Building the Kantorovich potential of four electrons on 7 sites of a triangular lattice

A finite lattice model has four electrons, at most one per site. Along two unit vectors at 60°, the sites are A (2,0), B (0,1), C (1,1), D (2,1), E (0,2), F (1,2), G (2,2):

     A
  B C D
   E F G

The screened pair energy 200 exp(−r/5)/r is rounded to w = 164, 82, 67, 45 at squared distances r² = 1, 3, 4, 7. The mean occupations are ρ = A 0.4, B 0.8, C 0.6, D 0.4, E 0.8, F 0.6, G 0.4. A plan is a mixture of configurations (lists of occupied sites) with these means, and V is the least mean repulsion of any plan. No quantum state with these occupations has less.

The pair energies are
   B   C   D   E   F   G
A 82 164 164  67  82  67
B    164  67 164  82  45
C        164 164 164  82
D             82 164 164
E                164  67
F                    164

Given any potential u on the sites, call a configuration's repulsion minus its sum of u its net energy. If c is the lowest of the 35 net energies, averaging gives V ≥ c + Σ u_i ρ_i. Start from the Hartree potential Σ_{j≠i} w_ij ρ_j, rounded: u = A 359, B 356, C 525, D 447, E 414, F 459, G 330. The lowest is ACEG, with c = 611 − 359 − 525 − 414 − 330 = −1017, so V ≥ −1017 + 1660.8 = 643.8.

If every lowest configuration has at most k electrons in a set S, but ρ(S) > k, raising u on S by δ gains δ(ρ(S) − k), until a fuller configuration ties. Each step scans many sets for an S with a large gain. It lists the configurations that are lowest, then one that ties with them soonest and its present net energy.
1. S = BEF has ρ = 2.2 but gets 1 from ACEG. BDEF has 3 there, at 723 − 356 − 447 − 414 − 459 = −953, so δ = 64/2 = 32. Now u = (359, 388, 525, 447, 446, 491, 330), c = −1049, V ≥ 682.2.
2. S = BCE has ρ = 2.2 but gets 2 from ACEG, BDEF. BCEG has 3 there, at 686 − 388 − 525 − 446 − 330 = −1003, so δ = 46. Now u = (359, 434, 571, 447, 492, 491, 330), c = −1141, V ≥ 691.4.
3. S = AB has ρ = 1.2 but gets 1 from ACEG, BCEG, BDEF. ABEF has 2 there, at 641 − 359 − 434 − 492 − 491 = −1135, so δ = 6. Now u = (365, 440, 571, 447, 492, 491, 330), c = −1147, V ≥ 692.6.
4. S = CF has ρ = 1.2 but gets 1 from ABEF, ACEG, BCEG, BDEF. BCDF has 2 there, at 805 − 440 − 571 − 447 − 491 = −1144, so δ = 3. Now u = (365, 440, 574, 447, 492, 494, 330), c = −1150, V ≥ 693.2.

The lowest configurations can now be mixed into ρ, and such a plan attains the bound:
probability | configuration | repulsion | sum of u
0.2 | ABEF | 82 + 67 + 82 + 164 + 82 + 164 = 641 | 1791
0.2 | ACEG | 164 + 67 + 67 + 164 + 82 + 67 = 611 | 1761
0.2 | BCDF | 164 + 67 + 82 + 164 + 164 + 164 = 805 | 1955
0.2 | BCEG | 164 + 164 + 45 + 164 + 82 + 67 = 686 | 1836
0.2 | BDEF | 67 + 164 + 82 + 82 + 164 + 164 = 723 | 1873
Hence V = 0.2·641 + 0.2·611 + 0.2·805 + 0.2·686 + 0.2·723 = 693.2, which is 137.52 below the mean field, Σ_{i<j} w_ij ρ_i ρ_j = 830.72. Relative to that 137.52, the gap was 36% initially, 8.0% after step 1, 1.3% after step 2 and 0.44% after step 3.